Lehmann's bounds on two ¹A′ levels of BeLiH⁶⁺ (isosceles triangle with apex angle 90°, R = 1 bohr)

Two electrons move in the continuum around fixed nuclei: Be and H are each a distance R from Li, at an angle of 90°, where R = 1. In atomic units Ĥ = h₁ + h₂ + 1/r₁₂, with h = −∇²/2 − 4/r_Be − 3/r_Li − 1/r_H. Energies omit the nuclear repulsion, 3/1 + 12/1 + 4/1.4142 ≈ 17.828. The point group is Cs, with Be at (0.52, 0, 0), Li at (−0.45, −0.24, 0) and H at (−0.70, 0.73, 0). In the sector ¹A′ (totally symmetric), the levels are E₀ ≤ E₁ ≤ …, with each multiplet counted once. Enclose the lowest few together.

Energy bounds are rounded outwards (lower ones and ρ down, upper ones up), and certified gaps are rounded up. The height above E₀ and its percentage come from the printed bounds.

The states of h below −2.58 are counted by the eigenvalues above 1 of its Birman–Schwinger kernel. Expanding that in 1518 Sturmians, with a bound on the rest, shows that eigenvalue number 14 is at most 0.95, so there are only 13: 9×a′ + 4×a″. Gaussian orbitals |i⟩ approximate those, and 5×a′ + 2×a″ more allow for correlation. Bounds on their residuals prove h ≥ Σ eᵢ|i⟩⟨i| − 2.58(1 − P), where P projects on all 20. These are the main ones used below, with their radius about the centre of charge, their mean inverse distance from each kind of centre (which shows where they sit) and their e:

orbital | √⟨r²⟩ | ⟨1/r_Be⟩ | ⟨1/r_Li⟩ | ⟨1/r_H⟩ | e
1a′ | 0.624 | 3.71 | 1.23 | 0.76 | −11.913
2a′ | 0.719 | 1.47 | 2.96 | 1.00 | −9.027
3a′ | 1.03 | 1.05 | 1.11 | 1.30 | −5.619
4a′ | 1.4 | 1.03 | 0.83 | 0.68 | −4.440
5a′ | 1.2 | 1.15 | 1.19 | 0.79 | −4.086
6a′ | 1.4 | 0.98 | 0.84 | 1.05 | −3.908

Without repulsion a configuration has its bare energy, the sum of its e. A state with an electron outside P is only known to lie above −11.913 − 2.58 = −14.493, a ceiling on every bound from these orbitals. Bazley's projection restores part of the repulsion: by Cauchy–Schwarz, 1/r₁₂ is at least the operator that is (Q r₁₂ Q)⁻¹ on a set Q of configurations and 0 elsewhere, so that replacement lowers every level.

Alone in Q, a configuration is lifted by 1/⟨r₁₂⟩, which is less than its true ⟨1/r₁₂⟩, while the others stay at their bare energies. The lowest few are:

sector | configuration | bare | ⟨r₁₂⟩ | bare + 1/⟨r₁₂⟩ | ⟨1/r₁₂⟩
¹A′ | (1a′)² | −11.913 − 11.913 = −23.826 | 0.6083 | −22.18 | 2.29
¹A′ | 1a′ 2a′ | −11.913 − 9.027 = −20.940 | 0.8875 | −19.81 | 1.59
¹A′ | (2a′)² | −9.027 − 9.027 = −18.054 | 0.7851 | −16.78 | 1.82
¹A′ | 1a′ 3a′ | −11.913 − 5.619 = −17.532 | 1.126 | −16.64 | 1.13
¹A′ | 1a′ 4a′ | −11.913 − 4.440 = −16.353 | 1.353 | −15.61 | 1.02
¹A′ | 1a′ 5a′ | −11.913 − 4.086 = −15.999 | 1.250 | −15.20 | 1.14
¹A′ | 1a′ 6a′ | −11.913 − 3.908 = −15.821 | 1.429 | −15.12 | 0.953

That projection supplies a ρ ≤ Eₙ. Take the lowest n Ritz functions ψ of K correlated Gaussians, with upper bounds λ and residuals r = (Ĥ − λ)ψ. If their matrix of (Ĥ − x)(Ĥ − ρ) has k negative eigenvalues, then at least k levels lie between x and ρ, so Eₙ₋ₖ > x. That is Lehmann's bound. Even with half its kinetic energy, h is certified to stay above −22. So with T the electrons' kinetic energy and any s > 0, Ĥ + c ≥ (T + s)/2 for c = 44 + s/2. Dividing the product by Ĥ + c gives a weighted bound, in which (ρ + c)μ takes the place of ‖r‖² when x is near λ, for a certified μ ≥ 2⟨r|(T + s)⁻¹|r⟩. For comparison, "one by one" estimates the gap from applying that to single functions from the top down, each taking as its ρ the better of the result for the level above and Bazley's bound on it.

¹A′ has 14·15/2 (a′⊗a′) + 6·7/2 (a″⊗a″) = 126 configurations. With Q made from the lowest orbitals:

orbitals | size of Q | E₀ ≥ | E₁ ≥ | E₂ ≥
1 | 1 | −22.183 | −20.940 | −18.054
2 | 3 | −22.114 | −19.685 | −17.532
3 | 6 | −22.110 | −19.683 | −16.693
4 | 7 | −22.106 | −19.683 | −16.691
6 | 16 | −22.071 | −19.640 | −16.669
9 | 31 | −22.055 | −19.620 | −16.637
13 | 55 | −22.051 | −19.618 | −16.626
16 | 88 | −21.982 | −19.552 | −16.593
20 | 126 | −21.914 | −19.492 | −16.549

Take n = 2, ρ = −16.549, s = 10 and c = 49. In brackets is each Ritz value's gap to its weighted lower bound, with both rounded outwards:

K | λ₀ | λ₁ | seconds
8 | −21.620 (1.860) | −19.142 (3.717) | 0.4
16 | −21.723 (0.438) | −19.293 (1.124) | 0.9
32 | −21.748 (0.107) | −19.337 (0.249) | 1.9
64 | −21.754 (0.016) | −19.345 (0.039) | 5.1
128 | −21.7555 (0.0018) | −19.3468 (0.0045) | 15
256 | −21.75566 (0.00021) | −19.34693 (0.00064) | 52

At K = 256, the certified gaps compare with the estimates from the matrix's diagonal alone:

level | ‖r‖²/(ρ − λ) | unweighted gap | μ(ρ + c)/(ρ − λ) | weighted gap | one by one
E₀ | 1.71/5.20666 ≈ 0.33 | 0.33 | 3.13×10⁻⁵·32.451/5.20666 ≈ 0.00020 | 0.00021 | 0.00039
E₁ | 2.02/2.79793 ≈ 0.72 | 0.73 | 5.46×10⁻⁵·32.451/2.79793 ≈ 0.00063 | 0.00064 | 0.00063

level | leading configurations (uncertified) | best enclosure | height above E₀
E₀ | (1a′)² 94% | [−21.75587, −21.75566] | —
E₁ | 1a′ 2a′ 93% | [−19.34757, −19.34693] | [2.40809, 2.40894] (±0.018%)